Three-spin clusters in a Heisenberg magnet on an open chain of four sites

Site i has spin sᵢ and spin vector Sᵢ (ħ = 1). Enclose the lowest eigenvalue E₀ of
  (a) H = S₁·S₂ + 4S₂·S₃ + S₃·S₄, with all spins 1/2
  (b) H = 2S₁·S₂ + 4S₂·S₃ + 3S₃·S₄, with all spins 1/2
  (c) H = 4S₁·S₂ + 3S₂·S₃ + 4S₃·S₄, with all spins 1/2

Bounds are rounded outwards (lower ones down, upper ones up). Percentages come from the rounded numbers as printed.

(a) Giving each term its own lowest eigenvalue, E₀ ≥ −9/2. On the doublets of three spins ½, the swaps 2Sᵢ·Sⱼ + ½ act as reflections in mirrors 60° apart. So a cluster with couplings u, v, w has the levels −(u + v + w)/4 ± R/2, with R² = u² + v² + w² − uv − uw − vw, and a quartet at (u + v + w)/4. Split H into these parts:
  S₁·S₂ + 2S₂·S₃ has R² = 1 + 4 − 2 = 3, minimum −3/4 − √3/2
  2S₂·S₃ + S₃·S₄ has R² = 4 + 1 − 2 = 3, minimum −3/4 − √3/2
The shared terms add up: 2 + 2 = 4 for S₂·S₃. So E₀ ≥ −3/2 − √3 ≥ −3.2321.

For an upper bound, take −a + 3b, where a = (1,2)(3,4), b = (1,4)(2,3) are products of singlets (↑↓ − ↓↑)/√2. Between two of them, Sᵢ·Sⱼ is −3/4 or 3/4 times the overlap if their bonds link i to j in an odd or even number of steps, and otherwise 0. So
  ⟨a|H|a⟩ = (3/4)(−1 − 1) = −3/2
  ⟨a|b⟩ = −1/2, ⟨a|H|b⟩ = (−3/8)(−1 − 4 − 1) = 9/4
  ⟨b|H|b⟩ = (3/4)(−4) = −3
and ⟨H⟩ = [−3/2 − 6·(9/4) + 9·(−3)]/[1 − 6·(−1/2) + 9] = −42/13 ≤ −3.2307.

Hence −3.2321 ≤ E₀ ≤ −3.2307, a gap of 0.043% of the trial energy's depth below the spectrum's mean (at 0). Numerically (uncertified) E₀ ≈ −3.23205, so the upper bound has all of the slack, but for rounding.

(b) Term by term, E₀ ≥ −27/4. Split H into these parts:
  2S₁·S₂ + (3/2)S₂·S₃ has R² = 4 + 9/4 − 3 = 13/4, minimum −7/8 − √13/4
  (5/2)S₂·S₃ + 3S₃·S₄ has R² = 25/4 + 9 − 15/2 = 31/4, minimum −11/8 − √31/4
Here 3/2 + 5/2 = 4 for S₂·S₃. So E₀ ≥ −9/4 − √13/4 − √31/4 ≥ −4.5434.

For an upper bound, take 3a − 2b, where a = (1,2)(3,4), b = (1,4)(2,3). So
  ⟨a|H|a⟩ = (3/4)(−2 − 3) = −15/4
  ⟨a|b⟩ = −1/2, ⟨a|H|b⟩ = (−3/8)(−2 − 4 − 3) = 27/8
  ⟨b|H|b⟩ = (3/4)(−4) = −3
and ⟨H⟩ = [9·(−15/4) − 12·(27/8) + 4·(−3)]/[9 − 12·(−1/2) + 4] = −345/76 ≤ −4.5394.

Hence −4.5434 ≤ E₀ ≤ −4.5394, a gap of 0.088% of the trial energy's depth below the spectrum's mean (at 0). Numerically E₀ ≈ −4.54129, so the lower bound has 53% of the slack.

(c) Term by term, E₀ ≥ −33/4. Split H into these parts:
  4S₁·S₂ + (5/3)S₂·S₃ has R² = 16 + 25/9 − 20/3 = 109/9, minimum −17/12 − √109/6
  (4/3)S₂·S₃ + 4S₃·S₄ has R² = 16/9 + 16 − 16/3 = 112/9, minimum −4/3 − 2√7/3
Here 5/3 + 4/3 = 3 for S₂·S₃. So E₀ ≥ −6.2539.

For an upper bound, take 4a − b, where a = (1,2)(3,4), b = (1,4)(2,3). So
  ⟨a|H|a⟩ = (3/4)(−4 − 4) = −6
  ⟨a|b⟩ = −1/2, ⟨a|H|b⟩ = (−3/8)(−4 − 3 − 4) = 33/8
  ⟨b|H|b⟩ = (3/4)(−3) = −9/4
and ⟨H⟩ = [16·(−6) − 8·(33/8) − 9/4]/[16 − 8·(−1/2) + 1] = −25/4 = −6.25.

Hence −6.2539 ≤ E₀ ≤ −6.25, a gap of 0.062% of the trial energy's depth below the spectrum's mean (at 0). Numerically E₀ ≈ −6.25000, so the lower bound has all of the slack.